The one-dimensional soft-Coulomb model of He₂

Four electrons on a continuous line repel by w(r) = 1/√(r² + 0.5625), in atomic units. Fixed nuclei of charges 2 and 2 at x = −1.5 and 1.5 attract each with v(x) = −2/√((x + 1.5)² + 0.5625) − 2/√((x − 1.5)² + 0.5625). E is the lowest singlet. Nuclear repulsion is not included.

Bounds, including those on v and orbital energies, are rounded outwards (lower ones down, upper ones up). Gaps come from the printed numbers.

Cutting the line at ±9 with Neumann conditions can only lower E, and v ≥ −0.456 outside. With one, two, three or four electrons out there, their repulsion dropped and the rest bounded as below, the energy is at least −6.182 − 0.456 = −6.638, −4.852 − 2 × 0.456 = −5.764, −2.705 − 3 × 0.456 = −4.073 or −4 × 0.456 = −1.824. So a lower bound for |x| < 9 holds on the whole line, up to −6.638.

At the nuclei, v(1.5) = −2/√9.5625 − 8/3 = −3.313. Inside the cuts, orbitals 1 to 7 have energies of at least −2.705, −2.477, −1.652, −1.185, −0.854, −0.638, −0.515. Dropping w gives E ≥ −2 × 2.705 − 2 × 2.477 = −10.364.

A preliminary trial state gives E ≤ −6.98. Bazley's inequality w ≥ P[P(w + c)⁻¹P]⁻¹P − c holds for any projection P and shift c > 0. If P keeps the orbital products with energy under the cutoff −6.98 + 6c, all others stay at or above −6.98, and a finite matrix gives the bound. Projected singly, the pairs in the orbitals (1,1,2,2), even or odd under exchange, would trade means for harmonic means:
pair | number | ⟨w⟩ | 1/⟨1/(w + 0.1)⟩ − 0.1
(1,1) even | 1 | 0.723 | 0.579
(1,2) odd | 3 | 0.677 − 0.275 ≈ 0.402 | 0.365
(1,2) even | 1 | 0.677 + 0.275 ≈ 0.952 | 0.852
(2,2) even | 1 | 0.678 | 0.494
First order is about −10.364 + 0.723 + 3 × 0.402 + 0.952 + 0.678 ≈ −6.805. The cutoff −6.38 keeps 117 singlets and gives −7.017. The best trial state's main configurations in the first eight orbitals have these uncertified weights.
orbitals | energy | in that matrix's lowest state | in the best trial state (hard-wall orbitals)
(1,1,2,2) | −2 × 2.705 − 2 × 2.477 = −10.364 | 0.8609 | 0.8543
(1,2,2,3) | −2.705 − 2 × 2.477 − 1.652 = −9.311 | 0.0663 | 0.0646
(1,1,2,4) | −2 × 2.705 − 2.477 − 1.185 = −9.072 | 0.0596 | 0.0631
(1,2,2,5) | −2.705 − 2 × 2.477 − 0.854 = −8.513 | 0.0053 | 0.0061
(1,1,3,3) | −2 × 2.705 − 2 × 1.652 = −8.714 | 0.0021 | 0.0026
(1,2,3,4) | −2.705 − 2.477 − 1.652 − 1.185 = −8.019 | 0.0010 | 0.0011
(1,2,2,7) | −2.705 − 2 × 2.477 − 0.515 = −8.174 | 0.0005 | 0.0009
all others | – | 0.0043 | 0.0073

Rayleigh–Ritz with walls at ±9 gives upper bounds, and gaps are relative to w's effect, 3.38.
c | cutoff | Neumann states | lower | upper | gap | time
0.1 | −6.38 | 117 | −7.017 | −6.983 | 1.0% | 60 ms
0.3 | −5.18 | 322 | −7.001 | −6.985 | 0.47% | 0.15 s
0.7 | −2.78 | 1439 | −6.9916 | −6.9876 | 0.12% | 1.1 s
So −6.9916 ≤ E ≤ −6.9876. Removing electrons in turn (the least spin is lowest, by Lieb–Mattis) leaves He₂⁺ in [−6.1795, −6.1777], costing 0.8081 to 0.8139, then He₂²⁺ in [−4.85126, −4.85124], costing 1.32644 to 1.32826, then He₂³⁺ in [−2.70443, −2.70442], costing 2.14681 to 2.14684.

Moving the two nuclei gives:
distance | nuclear repulsion | that plus E
2 | 4w(2) = 1.8727 | [−5.5764, −5.5684]
2.5 | 4w(2.5) = 1.5325 | [−5.6610, −5.6534]
3 | 4w(3) = 1.29352 | [−5.6981, −5.6940]
3.5 | 4w(3.5) = 1.1175 | [−5.728, −5.712]
4.5 | 4w(4.5) = 0.8768 | [−5.744, −5.728]